Casimir bounds for Mn₁₀ as a Möbius ladder with 5 rungs

Sites 1, 2, 3, 5, 6, 8, 9, 10 are Mn³⁺ (s = 2); sites 4, 7 are Mn⁴⁺ (s = 3/2). H = Σ J Sᵢ·Sⱼ over 15 bonds (model values, cm⁻¹):
J = 20 on 1–2, 1–10, 2–3, 5–6, 8–9, 9–10
J = 10 on 1–6, 3–8, 5–10
J = −10 on 2–7, 3–4, 4–5, 4–9, 6–7, 7–8
Bound E₀, the lowest of its 6,250,000 energies, by splitting H into solvable pieces.

Bounds, including those in the coupled state's steps, are rounded outwards (lower ones down, upper ones up). Gaps, the slack and its shares come from the printed numbers.

If H is a sum of pieces, E₀ is at least the sum of their lowest eigenvalues. S(A) sums the spins on the sites A, so S(A)² = Σ s(s+1) + 2Σ Sᵢ·Sⱼ. Two such spins of sizes a and b, coupled to c (written a ⊗ b → c), have S(A)·S(B) = [c(c+1) − a(a+1) − b(b+1)]/2. Images are under (1 10)(2 9)(3 8)(4 7)(5 6).

Minimizing each bond, E₀ ≥ −6×20×2×(2 + 1) − 3×10×2×(2 + 1) − 6×10×(3/2)×2 = −1080. That would need S₁·S(2,6,10) = −3×6 = −18, below its minimum −14.

A star is a site with some of its neighbours. A linear program shares the couplings among stars:
  10 S₁·S(2,10) ≥ −10×2×(4 + 1) = −100; likewise S₁₀·S(1,9)
  10 S₂·S(1,3) ≥ −10×2×(4 + 1) = −100; likewise S₉·S(8,10)
  5 S₃·S(2,8) ≥ −5×2×(4 + 1) = −50; likewise S₈·S(3,9)
  10 S₅·S(6,10) ≥ −10×2×(4 + 1) = −100; likewise S₆·S(1,5)
  5 S₂·S₃ ≥ −5×2×(2 + 1) = −30; likewise S₈·S₉
  −10 S₂·S₇ ≥ −10×2×(3/2) = −30; likewise S₄·S₉
  −10 S₃·S₄ ≥ −10×2×(3/2) = −30; likewise S₇·S₈
  −10 S₄·S₅ ≥ −10×(3/2)×2 = −30; likewise S₆·S₇
Pairs in several pieces get their full J: 2×10 = 20 on 1–2, 1–10, 5–6; 10 + 2×5 = 20 on 2–3; 2×5 = 10 on 3–8 (and pairs equivalent by symmetry). So E₀ ≥ −2×100 − 2×100 − 2×50 − 2×100 − 2×30 − 2×30 − 2×30 − 2×30 = −940. Bicliques such as S(1,5)·S(6,10) gain nothing.

Any state's mean energy bounds E₀ from above. A collinear state with 2, 6, 7, 8, 10 down satisfies every bond and gives −6×80 − 3×40 − 6×30 = −780. In a coupled state Sᵢ acts as gᵢS(A) (projection theorem), with g = 1 at first. Joining A to B adds the energy K times the product S(A)·S(B), where K = Σ J gᵢgⱼ over the bonds between them:
  Align S(2,6,7,10) to 15/2: g = 1/5 for s = 3/2 and 4/15 for s = 2, inner bonds −2×10×3 = −60.
  Align S(3,4,5,9) to 15/2: g = 1/5 for s = 3/2 and 4/15 for s = 2, inner bonds −3×10×3 = −90.
  S(3,4,5,9) with S₈, 15/2 ⊗ 2 → 11/2: product (35.75 − 63.75 − 6)/2 = −17, K = 10×(4/15) + 20×(4/15) = 8, energy −136; g scales by (63.75 − 17)/35.75 = 17/13 and −4/13.
  S₁ with S(3,4,5,8,9), 2 ⊗ 11/2 → 15/2: product (63.75 − 6 − 35.75)/2 = 11, K = 0, energy 0; g scales by (6 + 11)/63.75 = 4/15 and 11/15.
  S(1,3,4,5,8,9) with S(2,6,7,10), 15/2 ⊗ 15/2 → 0: product (0 − 63.75 − 63.75)/2 = −63.75, K = 2×20×(4/15)×(4/15) + 10×(4/15)×(4/15) + 3×20×(748/2925)×(4/15) + 10×(748/2925)×(4/15) − 10×(−44/195)×(1/5) > 8.780398, energy < −559.7503.
So E₀ ≤ −60 − 90 − 136 − 559.7503 < −845.75, with S = 0.

method | certified E₀ | relative gap to −877.34
15 bonds | ≥ −1080.00 | 23%
+ 40 stars | ≥ −940.00 | 7.1%
+ 5 bicliques | ≥ −940.00 | 7.1%
+ mixtures of S(A)², S(B)², S(A)·S(B) (0.7 s) | ≥ −940.00 | 7.1%
SDP, ⟨O†O⟩ ≥ 0 for O linear in the spins (25 moments, <0.1 s) | ≥ −1184.61 | 35%
SDP, O quadratic (560 moments, 0.3 s) | ≥ −879.03 | 0.19%
collinear | ≤ −780.00 | 11%
coupled | ≤ −845.75 | 3.6%
matrix-product state (80 multiplets kept, S = 0, 0.9 s) | ≤ −877.34 | 0

Uncertified ⟨Sᵢ·Sⱼ⟩, averaged over images, in the matrix-product state (coupled state in brackets): −4.62 (−4.44) on 1–2, −4.20 (−4.44) on 1–6, −4.61 (−4.53) on 1–10, −4.90 (−4.44) on 2–3, 2.89 (3.00) on 2–7, 2.91 (2.94) on 3–4, −4.42 (−4.53) on 3–8, 2.88 (3.00) on 4–5, −5.12 (−4.35) on 5–6. The last split's slack, −877.34 + 940 = 62.66, divides among its pieces by how far their means in that state (from unrounded correlations) exceed their minima:
piece | mean | minimum | share with images
10 S₁·S(2,10) | −92.4 | −100 | 24%
10 S₅·S(6,10) | −93.2 | −100 | 22%
5 S₂·S₃ | −24.5 | −30 | 18%
10 S₂·S(1,3) | −95.3 | −100 | 15%
5 S₃·S(2,8) | −46.6 | −50 | 11%
−10 S₄·S₅ | −28.8 | −30 | 4%
−10 S₂·S₇ | −28.9 | −30 | 4%
−10 S₃·S₄ | −29.10 | −30 | 3%
Rounding makes the shares total 101%.